Building a superpotential for the cosh potential in two dimensions, one function at a time

In the continuum in two dimensions, H = −∇² + V(r) (ħ = 1, mass ½), with V(r) = 8 cosh(r). Bound the lowest level E with m = 0 and with |m| = 1 by factorizing H. Errors are relative to the kinetic energy.

Bounds are rounded outwards (lower ones down, upper ones up). Errors come from the printed numbers, unless stated otherwise.

For m = 0 and any φ(r), let A = d/dr − 1/(2r) + φ. On reduced radial functions H = A†A + L, where L = V + φ′ + φ/r − φ², so E ≥ inf L (Barta), as A†A ≥ 0. If the solution of Au = 0 has a finite norm and energy, it gives the upper bound ⟨L⟩. Maximizing inf L is a convex problem. Of 27 candidate terms, each step adds the one that does best and can be rounded and proved in interval arithmetic, with near ties going to the shorter formula. A few of the others, picked by rank, are compared with it, using unrounded and uncertified optima. The tables give each step's bounds, L at a few radii, and the time to round and prove the lower bound. Errors are measured from the middle of the node count's interval.

1. Alone, r/√(4 + r²) leaves an error of 14%. Using r/(4 + r²) instead would make it 1.7 times as large, and using r e^(−0.25r²) instead would make it 1.9 times as large. With φ = 4.2r/√(4 + r²), L = 8 cosh(r) + 8.4/√(4 + r²) − 17.64r²/(4 + r²) − 4.2r²/(4 + r²)^(3/2) ≥ 11.86, tightest at r ≈ 0.69. Here u = √r exp(−4.2√(4 + r²)).
2. Adding r e^(−0.25r²) removes 98% of the error. That gain would be 90% as large with r/(4 + r²), under 1% with 1/√r and under 1% with a constant. With φ = 9.3r/√(4 + r²) − 2.566r e^(−0.25r²), L = 8 cosh(r) + 18.6/√(4 + r²) − 86.49r²/(4 + r²) − 9.3r²/(4 + r²)^(3/2) − 5.132e^(−0.25r²) + 1.283r²e^(−0.25r²) + 47.7276r²e^(−0.25r²)/√(4 + r²) − 6.584356r²e^(−0.5r²) ≥ 12.1546, tightest at r ≈ 0.57. Here u = √r exp(−9.3√(4 + r²) − 5.132e^(−0.25r²)).
3. Adding r/(1 + r²) removes 61% of the error. That gain would be 99% as large with r e^(−4r²), under 1% with 1/√r and under 1% with a constant. With φ = 9.16r/√(4 + r²) − 2.4617r e^(−0.25r²) − 0.0392r/(1 + r²), φ′ = 36.64/(4 + r²)^(3/2) + 1.23085(r² − 2)e^(−0.25r²) + 0.0392(1 + r)(r − 1)/(1 + r²)² and L ≥ 12.158, tightest at r ≈ 0, 0.56 and 1.1.

A validated node count gives 12.1601529 < E < 12.1601530, with a kinetic energy near 2.16.
step | lower | error | upper | error | L(0.05) | L(0.28) | L(0.57) | L(0.94) | L(2) | time
1 | 11.86 | 14% | 12.234 | 3.4% | 12.20 | 12.10 | 11.90 | 12.07 | 23.50 | 40 ms
2 | 12.1546 | 0.26% | 12.160178 | 0.0012% | 12.1677 | 12.1615 | 12.1546 | 12.1638 | 13.051 | 70 ms
3 | 12.158 | 0.10% | 12.160203 | 0.0023% | 12.1582 | 12.1584 | 12.1581 | 12.1588 | 13.328 | 0.1 s

Refitting without one term multiplies the final unrounded error by 140 (r/√(4 + r²)), 58 (r e^(−0.25r²)) and 2.6 (r/(1 + r²)). At step 2 the dual optimum (uncertified), the lowest-energy distribution that these terms can't rule out, puts probabilities 0.903 and 0.097 at r ≈ 0.559 and 1.37. Its ⟨r⟩ ≈ 0.638 and ⟨V⟩ ≈ 10.0 compare with the true 0.605 and 10.0.

For |m| = 1, L = V + φ′ + 3φ/r − φ².

1. Alone, r/√(4 + r²) leaves an error of 12%. Using r/(4 + r²) instead would make it 1.7 times as large, and using r e^(−0.25r²) instead would make it 2.0 times as large. With φ = 4.6r/√(4 + r²), L = 8 cosh(r) + 18.4/√(4 + r²) − 21.16r²/(4 + r²) − 4.6r²/(4 + r²)^(3/2) ≥ 15.92, tightest at r ≈ 0.96. Here u = r^(3/2) exp(−4.6√(4 + r²)).
2. Adding r e^(−0.25r²) removes 98% of the error. That gain would be 84% as large with r/(4 + r²). With φ = 9.4r/√(4 + r²) − 2.5775r e^(−0.25r²), L = 8 cosh(r) + 37.6/√(4 + r²) − 88.36r²/(4 + r²) − 9.4r²/(4 + r²)^(3/2) − 10.31e^(−0.25r²) + 1.28875r²e^(−0.25r²) + 48.457r²e^(−0.25r²)/√(4 + r²) − 6.64350625r²e^(−0.5r²) ≥ 16.4617, tightest at r ≈ 0.67 and 1.4. Here u = r^(3/2) exp(−9.4√(4 + r²) − 5.155e^(−0.25r²)).
3. Adding r e^(−4r²) removes 20% of the error. That gain would be 65% as large with r/(0.25 + r²). With φ = 9.37r/√(4 + r²) − 2.5606r e^(−0.25r²) − 0.008r e^(−4r²), φ′ = 37.48/(4 + r²)^(3/2) + 1.2803(r² − 2)e^(−0.25r²) + 0.008(8r² − 1)e^(−4r²) and L ≥ 16.4635, tightest at r ≈ 0.72 and 1.3.

A validated node count gives 16.470773 < E < 16.470774, with a kinetic energy near 4.46.
step | lower | error | upper | error | L(0.2) | L(0.56) | L(0.87) | L(1.2) | L(2) | time
1 | 15.92 | 12% | 16.62 | 3.3% | 17.08 | 16.45 | 15.96 | 16.25 | 25.21 | 30 ms
2 | 16.4617 | 0.20% | 16.47097 | 0.0044% | 16.4840 | 16.4634 | 16.4656 | 16.4675 | 17.267 | 70 ms
3 | 16.4635 | 0.16% | 16.47101 | 0.0053% | 16.4668 | 16.4648 | 16.4647 | 16.4653 | 17.326 | 0.2 s

At step 2 the dual optimum (uncertified), the lowest-energy distribution that these terms can't rule out, puts probabilities 0.702 and 0.298 at r ≈ 0.706 and 1.36. Its ⟨r⟩ ≈ 0.901 and ⟨V⟩ ≈ 12.0 compare with the true 0.892 and 12.0.

These factorizations alone put the excitation energy between 4.3033 and 4.3130.